Weighted clusters for the spin-1 Heisenberg model on a three-coordinated hexagonal net, J = (1, 0.4)

Spins 1 sit on an infinite three-coordinated hexagonal net. Its 3D cell has six sites (A1 to A6), and A3(0,0,1) is A3 shifted by (0,0,1) cells. Each cell's nine bonds form two symmetry classes:
class 1, J₁ = 1: A1–A5, A2–A6, A3–A4 (making dimers)
class 2, J₂ = 0.4: A1–A2, A1–A3, A2–A3(0,0,1), A4–A5(1,1,0), A4–A6(0,1,−1), A5–A6(−1,0,0) (making chains)
H = Σ J Sᵢ·Sⱼ counts each bond once, with ħ = 1. Bound the ground-state energy per site, e.

Bounds are rounded outwards (lower ones down, upper ones up), and a tiny safety margin can shift even round values. Unless stated otherwise, gaps and percentages come from the printed numbers.

Let c₁, c₂ be the means of ⟨S·S⟩ over each class. Then e = 0.5 c₁ + 0.4 c₂. Adding angular momenta shows c₁ ≥ −2 on a bond and c₁ + c₂ ≥ −3 on a two-arm star (A1, A2, A5). Multiplying by 0.1 and 0.4 and summing gives e ≥ −1.4000.

Any state bounds e from above. These repeat a unit along the given cell vectors, perhaps with commuting or disjoint gates on top, so that interval arithmetic can evaluate them on the infinite lattice.
optimized unit | repeated by | e ≤
twelve unentangled spins | (1,0,0) (0,1,0) (0,0,2) | −0.9 + 10⁻⁶
twelve spins with 18 commuting gates exp(−iθSᶻSᶻ), one a bond, in local axes | (1,0,0) (0,1,0) (0,0,2) | −1.1117
one 10-site, one 8-site and one 6-site cluster | (1,2,0) (1,0,0) (0,0,2) | −1.1180
one 10-site, one 8-site and one 6-site cluster joined by eight 3-site gates | (1,2,0) (1,0,0) (0,0,2) | −1.1466

For Anderson's cluster bound, spread one cell's total couplings, 3 for c₁ and 2.4 for c₂, over the matching terms in a cluster, to make an operator W. Averaged over its symmetry copies, ⟨W⟩ = 6e in the ground state, so e ≥ λ/6 for its lowest eigenvalue λ. The weights can be tuned, and other terms added with weights that cancel over equivalent places, since neither changes that average. These are five of 24 clusters tried with tuned weights, each the best trade-off of bound and simplicity in its size range, except IV, picked as a weaker contrast:
I, A1 with its three neighbours: A1, A5, A2, A3
II, A1 with its three neighbours and two further sites: A1, A5, A2, A3, A4, A6
III, A1 with its three neighbours and four further sites: A1, A5, A2, A3, A4, A6, A6(−1,0,0), A4(−1,−1,0)
IV, an octagon: A1, A2, A6, A5(1,0,0), A4(0,−1,0), A6(0,0,−1), A2(0,0,−1), A3
V, A1 with its three neighbours and six further sites: A1, A5, A2, A3, A2(0,0,−1), A3(0,0,1), A4, A6, A6(−1,0,0), A4(−1,−1,0)

The table has certified lower bounds on e, with the number of free weights in brackets. The gap is from a row's best bound to the best trial state's energy, relative to that energy's magnitude, 1.1466.
cluster | sites | bonds by class | equal weights | tuned weights | added pair terms | added four-site terms | gap | seconds
I | 4 | 1+2 | −1.2610 | none free | none free | none free | 10% | <0.1
II | 6 | 3+2 | −1.2822 | −1.2520 (1) | −1.2520 (4) | none free | 9.2% | 0.2
III | 8 | 3+4 | −1.2702 | −1.2187 (2) | −1.2121 (10) | −1.2121 (18) | 5.7% | 1
IV | 8 | 2+6 | −1.3655 | −1.3261 (1) | −1.3260 (2) | none free | 16% | 0.5
V | 10 | 3+6 | −1.2340 | −1.2073 (3) | −1.1926 (18) | not run | 4.0% | 31
On V, tuned weights close 31% of the gap from −1.2340 and added pair terms 17%. The 6 sites of II beat the 8 of IV by 0.074.

Number the sites of V from 1 to 10. Each row's terms share its weight evenly.
for | terms | equal weight | mean in a ground state of that W | tuned weight
c₁ | 1–2 | 1 | −1.537 | 1.8
c₁ | 3–8, 4–7 | 2 | −1.721 | 1.2
c₂ | 1–3, 1–4 | 0.8 | −0.798 | 1.4
c₂ | 2–9, 2–10 | 0.8 | −1.161 | 0.6
c₂ | 3–6, 4–5 | 0.8 | −1.071 | 0.4
Equal weights let c₂ be −1.161 on 2–9 but −0.798 on the equivalent 1–3. Tuning gives these two terms the weights 0.30 and 0.70, and both means become −0.973 in a mixture of the tuned W's lowest states. For total Sᶻ = 2, 3, 4, 5, 6, W's lowest levels are −7.2443, −7.2443, −7.2443, −6.4000, −5.3967, and no other sector goes below the least of them. With these rounded weights, interval Cholesky factorization proves W ≥ −7.2443, so e ≥ −1.2074. The table's −1.2073 comes from a separate certificate, with the weights tuned to seven decimals.

That optimum still tells apart operators that the lattice makes equivalent. Added terms equalize the sets (a), (b) and (c) in turn, each the best of up to four tried, using six of the 15 further free weights.
set | added terms | mean just before its turn | weight
(a) | S·S on 1–5, 1–6 | 0.681 | 0.11
(a) | S·S on 3–4 | 0.687 | −0.28
(a) | S·S on 9–10 | 1.000 | 0.17
(b) | S·S on 1–7, 1–8 | 0.763 | −0.38
(b) | S·S on 1–9, 1–10 | 0.772 | 0.29
(b) | S·S on 2–3, 2–4 | 0.772 | −0.34
(b) | S·S on 5–7, 6–8 | 0.881 | 0.43
(c) | S·S on 2–5, 2–6 | −0.701 | 0.21
(c) | S·S on 3–7, 4–8 | −0.730 | −0.21
The five earlier weights are now 1.93, 1.07, 0.75, 1.12, 0.53. With this rounding, W ≥ −7.1593, so e ≥ −1.1933, a gain of 0.0141. With unrounded weights, the three steps bring 49%, 47% and 4% of the gain. The table's −1.1926 comes from a separate certificate, with all 18 free weights tuned to seven decimals.

The best lower bound is the table's entry for V with added pair terms, whose certificate isn't printed. So −1.1926 ≤ e ≤ −1.1466, which is 0.2466 to 0.2926 below the unentangled state's −0.9. Quantum Monte Carlo on 768 sites at temperature 1/20 gives an uncertified −1.1598 ± 0.0003, 71% of the way from the lower bound to the upper.
uncertified mean | optimum of cluster V | best trial state | difference × coefficient in e
c₁ | −1.6256 | −1.5830 | 0.0213
c₂ | −0.9495 | −0.8878 | 0.0247
The last column adds up to 0.0460, which is cluster V's gap.

Retuning cluster III, without added terms, at other values of J₂ gives these bounds, beside its uncertified means:
J₂ | e ≥ | c₁ | c₂
−0.2 | −1.0409 | −1.91 | 0.43
0 | −1.0001 | −2.00 | 0.00
0.2 | −1.0495 | −1.87 | −0.57
0.6 | −1.4447 | −1.45 | −1.20
0.8 | −1.6946 | −1.33 | −1.29
1.2 | −2.2304 | −1.15 | −1.38
Used as a trial state at another J₂, the original ground state has energy e + (c₂)(J₂ − 0.4), which can't be below that row's bound. Since e ≤ −1.1466, J₂ = 1.2 gives c₂ ≥ (−2.2304 + 1.1466)/0.8 ≥ −1.355 and J₂ = 0.2 gives c₂ ≤ (−1.0495 + 1.1466)/(−0.2) ≤ −0.485.